The number of promoted electrons in divinyl ketone from energy bounds alone

Divinyl ketone, C₅H₆O, is the planar all-trans zigzag CH₂–CH–C(O)–CH–CH₂, numbered 1 to 5 in that order, with O6 on C3. Its chain bonds lie in the yz plane at ±30° to +y, with the even atoms towards +z, and all its angles are 120°. Its bonds, and their symmetric copies, are C1–C2 = 1.34, C2–C3 = 1.50, C3–O6 = 1.22 and C–H = 1.09 Å. Ĥ is the Coulomb Hamiltonian of 6 π electrons (38 more are frozen) in 6 orbitals: π₁² π₂² π₃² of Hartree–Fock (RHF) in cc-pVDZ, and the 3 virtual π combinations closest to the STO-3G space. Its rounded integrals define a finite-basis problem, not the continuum one. Energies are in mEh, with totals counted from E(RHF) = −267.671 Eh. The Fock levels are π₁ −544 (45% on O6), π₂ −385 (26% each on C2 and C4), π₃ −379 (24% on O6), π₄ 161 (28% on C3), π₅ 276 (26% each on C1 and C5) and π₆ 402 (35% on C3). Percentages are uncertified weights of orbitals on atoms and, below, of vectors in excitations i → a of the RHF determinant (only the largest are listed).

ψ is the lowest of 95 ¹A₁ states (in C₂v), and A is the number of promoted electrons, the total occupation of the orbitals that RHF leaves empty. Operators are projected on these states. Enclose ⟨A⟩ in ψ from the concavity of the lowest energy of Ĥ + λA, using a sharp floor under the second level and these trial states, found anew at each λ in fixed orbitals: Ritz vectors in the Hartree–Fock determinant's Krylov spaces. Bounds are rounded outwards. Widths are taken from the printed bounds; other table entries, intermediate steps and diagnostics use unrounded values.

As exceptions, the worked example's bounds on ⟨A⟩, its δ, each λ* and ratios quoted in the text come from the printed numbers. The Ritz bound U is rounded up, and Temple's L down.

The RHF value is 0. A's spectrum lies between A₋ = 0 and A₊ = 6. With ψ as a trial state, the lowest ¹A₁ level of Ĥ + λA obeys E₀(λ) ≤ E₀(0) + λ⟨A⟩. So ⟨A⟩ is enclosed by a Ritz bound U ≥ E₀(0) and Temple's L = E − σ²/(β − E) ≤ E₀(±λ), where E and σ are a trial state's mean energy and spread. β is the second level (at λ = 0, 57% π₃ → π₄) rounded down, and is proved by an untimed Cholesky factorization after lifting the lowest state. λ is in mEh.

Krylov 4 (4 functions) has U = −76.09. At λ = 50, L = −67.381 − 21.349²/(341 + 67.381) ≈ −68.50, so ⟨A⟩ ≥ (−68.50 + 76.09)/50 ≈ 0.15. At λ = −50, L = −87.405 − 29.190²/(200 + 87.405) ≈ −90.37, so ⟨A⟩ ≤ (−76.09 + 90.37)/50 ≈ 0.29.
λ | E | σ | β | L | ⟨A⟩
−200 | −155.23 | 56.9 | −91 | −205.62 | ≤ 0.65
−100 | −102.61 | 35.3 | 107 | −108.56 | ≤ 0.33
−50 | −87.40 | 29.2 | 200 | −90.37 | ≤ 0.29
−20 | −80.25 | 26.4 | 250 | −82.36 | ≤ 0.32
−10 | −78.12 | 25.5 | 264 | −80.03 | ≤ 0.40
0 | −76.10 | 24.7 | 278 | −77.83 | –
10 | −74.18 | 24.0 | 292 | −75.75 | ≥ 0.03
20 | −72.35 | 23.3 | 305 | −73.79 | ≥ 0.11
50 | −67.38 | 21.3 | 341 | −68.50 | ≥ 0.15
100 | −60.47 | 18.7 | 398 | −61.23 | ≥ 0.14
200 | −50.19 | 14.8 | 507 | −50.59 | ≥ 0.12

Summed over excited states, the uncertified curvature −E₀″(0) is χ = 2×0.182²/356 (57% π₃ → π₄) + 2×0.302²/672 (30% π₁ → π₆) + 2×0.176²/774 (20% π₃² → π₅²) + 2×0.227²/928 (25% π₁² → π₄²) + … ≈ 0.00109. If the uncertainty δ = U − L(0) = 1.74 and χ stayed constant, ±λ would give a width of 2δ/λ + χλ, which is least, 0.12, at λ* = √(3.48/0.00109) ≈ 57. Of the actual 0.14, rounding aside, about 42% comes from curvature, 37% from the errors of L and the rest from the error of U. Upper bounds E cannot replace L: doing so at λ = ±5 would claim [0.1944, 0.1995], and miss the true 0.2033.

For each trial space, trying round λ in a range set by λ*, the excitation gap and A's spread, and with the width in units of 0.203, the distance from RHF's 0 to the uncertified true 0.203:
trial | dimension | ms each | δ | λ* | best λ tried | lower | upper | width
RHF | 1 | <0.1 | 220 | 640 | 1000, −100 | A₋ | 5.7 | 28
Krylov 2 | 2 | 0.5 | 29 | 230 | 500, −100 | 0.06 | 0.97 | 4.5
Krylov 4 | 4 | 0.8 | 1.7 | 57 | ±50 | 0.15 | 0.29 | 0.69
Krylov 6 | 6 | 1 | 0.14 | 16 | ±20 | 0.186 | 0.224 | 0.19
Krylov 8 | 8 | 1 | 0.0054 | 3.1 | 5, −2 | 0.1995 | 0.2072 | 0.038

From Krylov 4 to Krylov 8, δ shrinks 310-fold and the width 18-fold. Every other configuration has A ≥ 1, so the RHF determinant has a weight of at least 0.7928 in ψ. The largest changes of occupation from RHF are π₁ −0.052, π₂ −0.071, π₃ −0.080, π₄ +0.092 and π₅ +0.067 (uncertified).

Varying C1–C2, with new orbitals but λ kept near its best value above, Krylov 8 gives:
C1–C2 | RHF value | β − U | δ | λ | lower | upper
1.20 Å | 0 | 392 | 0.0032 | ±2 | 0.1551 | 0.1599
1.34 Å | 0 | 355 | 0.0054 | 5, −2 | 0.1995 | 0.2072
1.50 Å | 0 | 283 | 0.012 | ±5 | 0.267 | 0.282
1.60 Å | 0 | 235 | 0.022 | ±5 | 0.319 | 0.340

So ⟨A⟩ rises at each step from 1.20 Å to 1.60 Å.